The saturation field of the spin-1 XX sawtooth chain with biquadratic exchange

Each cell n ∈ ℤ has spins aₙ and bₙ of length 1 (ħ = 1), and

H = H₀ − h Sᶻ_total, with H₀ = Σₙ [aˣₙbˣₙ + aʸₙbʸₙ + bˣₙaˣₙ₊₁ + bʸₙaʸₙ₊₁ + 0.5 (aˣₙaˣₙ₊₁ + aʸₙaʸₙ₊₁) − (aₙ·bₙ)² − (bₙ·aₙ₊₁)²].

Bracket h_sat, the least h at which the polarized state is a ground state.

Bounds, and their ratios to the one-magnon threshold h₁, are rounded outwards (lower ones down, upper ones up), but values after ≈ are rounded to the nearest. Those ratios and the excesses come from the printed numbers.

The polarized state has ⟨H₀⟩ = −2 per cell. A magnon (one spin lowered by a step) of momentum k costs an eigenvalue of h + T, where the Hermitian matrix T has

T_aa = cos k, T_bb = 0, T_ab = 1 + e^(−ik).

With u = cos k, det(h + T) = h² + uh − 2u − 2. This is h² + h − 4 at k = 0 and h(h − 1) at k = π. Over all k, the largest root in h occurs at k = 0. Below it a magnon lowers the energy, so h_sat ≥ h₁ = (−1 + √17)/2 ≈ 1.56155.

N magnons that change H₀ by E prove h_sat ≥ −E/N. A site named twice is lowered twice. On Bloch sums of the magnon pairs a₁a₁, a₁b₁, b₁b₁ and b₁a₂ with momentum 0, H₀ changes by [[−2, 2, −2, 2], [2, −1, 2, 0.5], [−2, 2, −2, 2], [2, 0.5, 2, −1]], with lowest level at most −6.6160, so h_sat ≥ 3.3080, above h₁. Each row below limits the span from the first magnon to the last, in sites ordered a₁, b₁, a₂, …, which cramps the larger N.

N | greatest span | states | momentum | mean span | h_sat ≥ | above h₁?
2 | 48 | 98 | 0 | 0.3 | 3.35767 | yes
3 | 24 | 648 | 0 | 6.7 | 2.75974 | yes
4 | 12 | 860 | 0 | 6.9 | 3.32070 | yes
5 | 8 | 756 | 0 | 5.7 | 2.91535 | yes
6 | 6 | 432 | 0 | 5.1 | 2.86861 | yes

The two magnons favour b₁b₁ (34%), a₁a₁ (33%) and a₁b₁ (16%), with the rest spread over other configurations.

From above, H is the sum of the translates of

K = aˣ₁bˣ₁ + aʸ₁bʸ₁ + bˣ₁aˣ₂ + bʸ₁aʸ₂ + (1/2) (aˣ₁aˣ₂ + aʸ₁aʸ₂) − (a₁·b₁)² − (b₁·a₂)² − h[(1/2) (aᶻ₁ + aᶻ₂) + bᶻ₁],

whose polarized state lies below all its states with 1, 2, 3 and 4 magnons beyond h ≈ 1.562, 3.642, 2.982 and 2.350 respectively (no larger number needs more than the highest of these), so h_sat ≤ 3.642. Longer runs of sites, and added terms that cancel between translates, give these upper bounds:

best cluster tried of each length | equal shares | best terms added | excess over 3.35767 | time
a₁b₁a₂ | 3.642 | 3.642 | 8.5% | 0.04 s
a₁…b₂ | 4.881 | 3.391 | 0.99% | 0.07 s
b₁…b₃ | 3.821 | 3.3656 | 0.24% | 0.1 s
a₁…b₃ | 4.084 | 3.35814 | 0.014% | 0.8 s

So 3.35767 ≤ h_sat ≤ 3.35814, which is 2.1 to 2.2 times h₁. The lower bound comes from the row with N = 2 and greatest span 48, and the upper from the row a₁…b₃, by separate certificates that are not printed.

With coupling g on (aₙ·bₙ)² + (bₙ·aₙ₊₁)², and 2, 3 and 4 magnons kept within spans of only 32, 16 and 10 sites, which can understate or hide their binding:

g | h₁ | reached at | from 2 to 4 magnons | best upper bound on a₁…b₃
−0.25 | (−1 + √17)/2 ≈ 1.5616 | k = 0 | 1.6589 (N = 2) | 1.6671
−0.5 | (−1 + √17)/2 ≈ 1.5616 | k = 0 | 2.1774 (N = 2) | 2.1800
−1.5 | (−1 + √17)/2 ≈ 1.5616 | k = 0 | 4.5780 (N = 2) | 4.5790
−2 | (−1 + √17)/2 ≈ 1.5616 | k = 0 | 5.8113 (N = 2) | 5.8125
−3 | (−1 + √17)/2 ≈ 1.5616 | k = 0 | 8.2930 (N = 2) | 8.2941